Sum-rule bounds on the polarizability of carbonyl fluoride

Carbonyl fluoride, F₂CO, is planar (yz), with C–O in that order along the twofold axis z. It has C–F = 1.32 Å, C–O = 1.17 Å and ∠FCO = 126°. Ĥ is the Coulomb Hamiltonian of 10 electrons (22 more are frozen) in 10 orbitals: 1a₂² 8a₁² 4b₂² 2b₁² 5b₂² of Hartree–Fock (RHF) in aug-cc-pVDZ, and the 5 virtual combinations spanning their coupled response to an electric field along x. Its rounded integrals define a finite-basis problem, not the continuum one. Energies are in Eh, with totals counted from E(RHF) = −311.654 Eh. The Fock levels are 1a₂ −0.726 (100% on F), 8a₁ −0.708 (55% on O), 4b₂ −0.704 (99% on F), 2b₁ −0.580 (66% on O), 5b₂ −0.560 (82% on O), v₁ 0.366, v₂ 0.435, v₃ 0.626, v₄ 0.649 and v₅ 1.346. Percentages are uncertified weights of orbitals on sets of like atoms and, below, of vectors in excitations i → a of the RHF determinant (only the largest are listed).

ψ is the lowest of 4936 ¹A₁ states (in C₂v). An excited state n, at ω above it, has strength s = |⟨n|X|ψ⟩|², where X sums the electrons' coordinates. Bound α_xx = 2Σs/ω in atomic units, from the sums m_k = Σsωᵏ, which are expectation values in ψ, and a sharp floor under ω. Bounds are rounded outwards. Widths are taken from the printed bounds; other table entries, intermediate steps and diagnostics use unrounded values.

X takes ψ into 4836 excited ¹B₁ states, as 33% 2b₁ → v₁, 25% 1a₂ → v₃ and 12% 8a₁ → v₂. The lowest (98% 2b₁ → v₁) has ω ≥ Δ = 0.649. Both ψ and Δ come from an untimed diagonalization, and are then verified. The sums are m₀ = 3.58132, m₁ = 3.64602, m₂ = 4.10871 and m₃ = 5.12956. Putting every ω at Δ gives Unsöld's α_xx ≤ 2m₀/Δ = 7.1626/0.649 ≈ 11.1. The mean is a₁ = m₁/m₀ = 1.0181, so by convexity α_xx ≥ 7.1626/1.0181 ≈ 7.03. With the variance b₁² = m₂/m₀ − a₁² ≈ 0.1108, the worst case is a 2×2 matrix with elements a₁, b₁ and a* that has one level at Δ. That needs a* = 0.649 + 0.1108/(1.0181 − 0.649) ≈ 0.9492, so α_xx ≤ 7.1626/(1.0181 − 0.1108/0.9492) ≈ 7.95. From m₃ the true element is a₂ ≈ 1.367, and 7.1626/(1.0181 − 0.1108/1.367) ≈ 7.643 is a lower bound again. In general the sums through m_2k fix k Lanczos steps, and α_xx = 2m₀/(a₁ − b₁²/(a₂ − b₂²/…)). As the derivatives of 1/ω alternate in sign, this is too low when cut off after a_k (Gauss), and too high when closed by the a* that puts a pole at Δ (Radau):
k | a_k | b_k | a* | α_xx ≥ | ≤ | width/middle
1 | 1.018 | 0.3329 | 0.9492 | 7.03 | 7.95 | 12%
2 | 1.367 | 0.3964 | 1.025 | 7.643 | 7.729 | 1.1%
3 | 1.301 | 0.6679 | 2.261 | 7.708 | 7.722 | 0.18%
4 | 2.771 | 0.8445 | 2.048 | 7.7187 | 7.7205 | 0.023%

The 4 steps take 120 ms. At k = 2, Gauss puts the rounded strengths 2.623 at 0.817 and 0.959 at 1.569, and Radau 0.995 at 0.649, 2.085 at 1.021 and 0.501 at 1.740. The uncertified spectrum's main lines are 0.884 at 0.649 (98% 2b₁ → v₁), 0.712 at 0.916 (89% 5b₂ → v₄) and 0.845 at 1.051 (93% 1a₂ → v₃). Radau's pole at Δ gives 40% of its bound, and the real level 35% of α_xx. The upper side has 9.9% of the unrounded slack. The oscillator strengths sum to 2m₁ = 7.29, against 10 active electrons.

For comparison, coupled Hartree–Fock with all electrons and all of aug-cc-pVDZ gives α_xx = 12.2 (uncertified). At a frequency ν < 0.649, 2/ω becomes 1/(ω − ν) + 1/(ω + ν). At k = 4, the ν² coefficient of α_xx lies in [11.210, 11.266], and α_xx(ν) in:
ν | k = 1 | k = 2 | k = 4
0.19 | [7.28, 8.48] | [8.02, 8.17] | [8.1515, 8.1561]
0.39 | [8.24, 11.04] | [9.62, 10.20] | [10.094, 10.135]
0.58 | [10.4, 28.4] | [14.3, 22.0] | [19.4, 21.3]